A sum of squares for a cluster–Ising model on a square pyramid

Each site has a spin ½ with Pauli matrices X, Y, Z, and a string is a product of these. Enclose the lowest eigenvalue E₀ of
  (a) H = −X₁Z₂Z₄Z₅ − Z₁X₂Z₃Z₅ − Z₂X₃Z₄Z₅ − Z₁Z₃X₄Z₅ − Z₁Z₂Z₃Z₄X₅ − 2Y₁Y₂ − 2Y₁Y₄ − 2Y₁Y₅ − 2Y₂Y₃ − 2Y₂Y₅ − 2Y₃Y₄ − 2Y₃Y₅ − 2Y₄Y₅
  (b) H = −X₁Z₂Z₄Z₅ − Z₁X₂Z₃Z₅ − Z₂X₃Z₄Z₅ − Z₁Z₃X₄Z₅ − Z₁Z₂Z₃Z₄X₅ − Y₁Y₂ − Y₁Y₄ − Y₁Y₅ − Y₂Y₃ − Y₂Y₅ − Y₃Y₄ − Y₃Y₅ − Y₄Y₅
  (c) H = −2X₁Z₂Z₄Z₅ − 2Z₁X₂Z₃Z₅ − 2Z₂X₃Z₄Z₅ − 2Z₁Z₃X₄Z₅ − 2Z₁Z₂Z₃Z₄X₅ + 2Y₁Y₂ + 2Y₁Y₄ + Y₁Y₅ + 2Y₂Y₃ + Y₂Y₅ + 2Y₃Y₄ + Y₃Y₅ + Y₄Y₅

Bounds are rounded outwards (lower ones down, upper ones up). Percentages come from the rounded numbers as printed.

(a) Giving each term its own lowest eigenvalue, E₀ ≥ −21. The aim is to write the energy as a constant plus squares A†A, whose means cannot be negative. H is unchanged by the site permutations (1 2 3 4) and (1 3). Average the ground state over the group that these generate, and write ≃ between operators that then have equal means. Then H ≃ −4Z₁X₂Z₃Z₅ − Z₁Z₂Z₃Z₄X₅ − 8Y₁Y₂ − 8Y₁Y₅. In A†A, two strings with real coefficients leave a cross term only if they commute, and a relative factor i reverses that. Take
  A₁ = 5 − Z₁X₂Z₃Z₅ − 2Y₁Y₄ − 3Y₄Y₅
    A₁² = 39 − 10Z₁X₂Z₃Z₅ − 20Y₁Y₄ − 30Y₄Y₅ + 12Y₁Y₅ ≃ 39 − 10Z₁X₂Z₃Z₅ − 20Y₁Y₂ − 18Y₁Y₅
Let W = 2A₁², and compare it with the energy term by term:
operator | coefficient in W | in 5H
Z₁X₂Z₃Z₅ | 2·(−10) = −20 | −20
Z₁Z₂Z₃Z₄X₅ | 0 | −5
Y₁Y₂ | 2·(−20) = −40 | −40
Y₁Y₅ | 2·(−18) = −36 | −40
1 | 2·39 = 78 | 0
So 5H ≃ W − 78 − 5Z₁Z₂Z₃Z₄X₅ − 4Y₁Y₅. As ⟨W⟩ ≥ 0 and no string's mean exceeds 1 in size, E₀ ≥ (−78 − 5 − 4)/5 = −87/5 = −17.4.

For an upper bound, take the state with Y₁Y₂ = Y₂Y₃ = Y₁Y₄ = Z₁Z₂Z₃Z₄X₅ = Y₂Y₅ = 1. Only products of the fixed strings have nonzero means, so ⟨X₁Z₂Z₄Z₅⟩ = ⟨Z₁X₂Z₃Z₅⟩ = ⟨Z₂X₃Z₄Z₅⟩ = ⟨Z₁Z₃X₄Z₅⟩ = 0, ⟨Y₁Y₅⟩ = ⟨Y₃Y₄⟩ = ⟨Y₃Y₅⟩ = ⟨Y₄Y₅⟩ = 1. This gives ⟨H⟩ = −1 − 2 − 2 − 2 − 2 − 2 − 2 − 2 − 2 = −17.

Hence −17.4 ≤ E₀ ≤ −17, a gap of 2.4% of the trial energy's depth below the spectrum's mean (at 0). Numerically (uncertified) E₀ ≈ −17.3333, so the upper bound has 83% of the slack.

(b) Term by term, E₀ ≥ −13. Average as before. Then H ≃ −4Z₁X₂Z₃Z₅ − Z₁Z₂Z₃Z₄X₅ − 4Y₁Y₂ − 4Y₁Y₅. Take
  A₁ = 5 − 2Z₂X₃Z₄Z₅ − 2Y₁Y₄ − 3Y₁Y₅
    A₁² = 42 − 20Z₂X₃Z₄Z₅ − 20Y₁Y₄ − 30Y₁Y₅ + 12Y₄Y₅ ≃ 42 − 20Z₁X₂Z₃Z₅ − 20Y₁Y₂ − 18Y₁Y₅
Let W = A₁²:
operator | in W | in 5H
Z₁X₂Z₃Z₅ | −20 | −20
Z₁Z₂Z₃Z₄X₅ | 0 | −5
Y₁Y₂ | −20 | −20
Y₁Y₅ | −18 | −20
1 | 42 | 0
So 5H ≃ W − 42 − 5Z₁Z₂Z₃Z₄X₅ − 2Y₁Y₅. Thus E₀ ≥ (−42 − 5 − 2)/5 = −49/5 = −9.8.

For an upper bound, start from the state with Y₂Y₃ = Y₁Y₄ = Z₁Z₂Z₃Z₄X₅ = Y₁Y₅ = Y₃Y₅ = 1. With c = cos θ and s = sin θ, U = exp(iθG/2) has U†PU = cP + i·sPG if P anticommutes with G. Apply U in turn for
  G = X₁X₂Z₃Y₄Z₅, c₁ = 24/25, s₁ = −7/25
  G = X₁Z₂Y₃Z₄X₅, c₂ = 24/25, s₂ = −7/25
  G = Y₁Z₂X₃Z₄X₅, c₃ = 24/25, s₃ = −7/25
  G = Z₁Y₂X₃X₄Z₅, c₄ = 24/25, s₄ = −7/25
Only products of the fixed strings have nonzero means in the starting state, so ⟨X₁Z₂Z₄Z₅⟩ = −s₂c₄ = 168/625, ⟨Z₁X₂Z₃Z₅⟩ = −s₁ = 7/25, ⟨Z₂X₃Z₄Z₅⟩ = −s₃ = 7/25, ⟨Z₁Z₃X₄Z₅⟩ = −c₂s₄ = 168/625, ⟨Z₁Z₂Z₃Z₄X₅⟩ = 1, ⟨Y₁Y₂⟩ = c₃c₄ = 576/625, ⟨Y₁Y₄⟩ = c₁c₃ = 576/625, ⟨Y₁Y₅⟩ = c₃ = 24/25, ⟨Y₂Y₃⟩ = c₂c₄ = 576/625, ⟨Y₂Y₅⟩ = c₄ = 24/25, ⟨Y₃Y₄⟩ = c₁c₂ = 576/625, ⟨Y₃Y₅⟩ = c₂ = 24/25, ⟨Y₄Y₅⟩ = c₁ = 24/25. This gives ⟨H⟩ = −168/625 − 7/25 − 7/25 − 168/625 − 1 − 576/625 − 576/625 − 24/25 − 576/625 − 24/25 − 576/625 − 24/25 − 24/25 = −9.624.

Hence −9.8 ≤ E₀ ≤ −9.624, a gap of 1.8% of the trial energy's depth below the spectrum's mean (at 0). Numerically E₀ ≈ −9.6660, so the lower bound has 76% of the slack.

(c) Term by term, E₀ ≥ −22. Average as before. Then H ≃ −8Z₁X₂Z₃Z₅ − 2Z₁Z₂Z₃Z₄X₅ + 8Y₁Y₂ + 4Y₁Y₅. Take
  A₁ = 10 − 6Z₁Z₃X₄Z₅ + 5Y₁Y₂ + 2Y₂Y₃ + 2Y₂Y₅ − Y₂Y₄
    A₁² = 170 − 120Z₁Z₃X₄Z₅ + 100Y₁Y₂ + 40Y₂Y₃ + 40Y₂Y₅ − 20Y₂Y₄ + 20Y₁Y₃ + 20Y₁Y₅ − 10Y₁Y₄ + 8Y₃Y₅ − 4Y₃Y₄ − 4Y₄Y₅ ≃ 170 − 120Z₁X₂Z₃Z₅ + 126Y₁Y₂ + 64Y₁Y₅
Let W = A₁²:
operator | in W | in 16H
Z₁X₂Z₃Z₅ | −120 | −128
Z₁Z₂Z₃Z₄X₅ | 0 | −32
Y₁Y₂ | 126 | 128
Y₁Y₅ | 64 | 64
1 | 170 | 0
So 16H ≃ W − 170 − 8Z₁X₂Z₃Z₅ − 32Z₁Z₂Z₃Z₄X₅ + 2Y₁Y₂. Thus E₀ ≥ (−170 − 8 − 32 − 2)/16 = −53/4 = −13.25.

For an upper bound, start from the state with Z₁Z₂Z₃Z₄X₅ = Z₁X₂Z₃Z₅ = Z₁Z₃X₄Z₅ = X₁Z₂Z₄Z₅ = Z₂X₃Z₄Z₅ = 1. Apply U in turn for
  G = X₁X₂Z₃Y₄Z₅, c₁ = 15/17, s₁ = −8/17
  G = X₁Y₂Z₃X₄Z₅, c₂ = 15/17, s₂ = −8/17
  G = X₁X₂Y₃Z₄Z₅, c₃ = 4/5, s₃ = −3/5
  G = Z₁X₂X₃Y₄Z₅, c₄ = 12/13, s₄ = −5/13
Then ⟨X₁Z₂Z₄Z₅⟩ = c₃c₄ = 48/65, ⟨Z₁X₂Z₃Z₅⟩ = c₁c₄ − s₁s₂s₃s₄ = 2868/3757, ⟨Z₂X₃Z₄Z₅⟩ = c₁c₂ = 225/289, ⟨Z₁Z₃X₄Z₅⟩ = c₂c₃ = 12/17, ⟨Z₁Z₂Z₃Z₄X₅⟩ = 1, ⟨Y₁Y₂⟩ = s₂ = −8/17, ⟨Y₁Y₄⟩ = s₁c₄ + c₁s₂s₃s₄ = −1992/3757, ⟨Y₁Y₅⟩ = ⟨Y₂Y₅⟩ = ⟨Y₃Y₅⟩ = ⟨Y₄Y₅⟩ = 0, ⟨Y₂Y₃⟩ = s₃ = −3/5, ⟨Y₃Y₄⟩ = s₁s₂s₃c₄ + c₁s₄ = −8679/18785. This gives ⟨H⟩ = −2·(48/65) − 2·(2868/3757) − 2·(225/289) − 2·(12/17) − 2 + 2·(−8/17) + 2·(−1992/3757) + 2·(−3/5) + 2·(−8679/18785) ≤ −12.0981.

Hence −13.25 ≤ E₀ ≤ −12.0981, a gap of 9.5% of the trial energy's depth below the spectrum's mean (at 0). Numerically E₀ ≈ −12.5923, so the lower bound has 57% of the slack.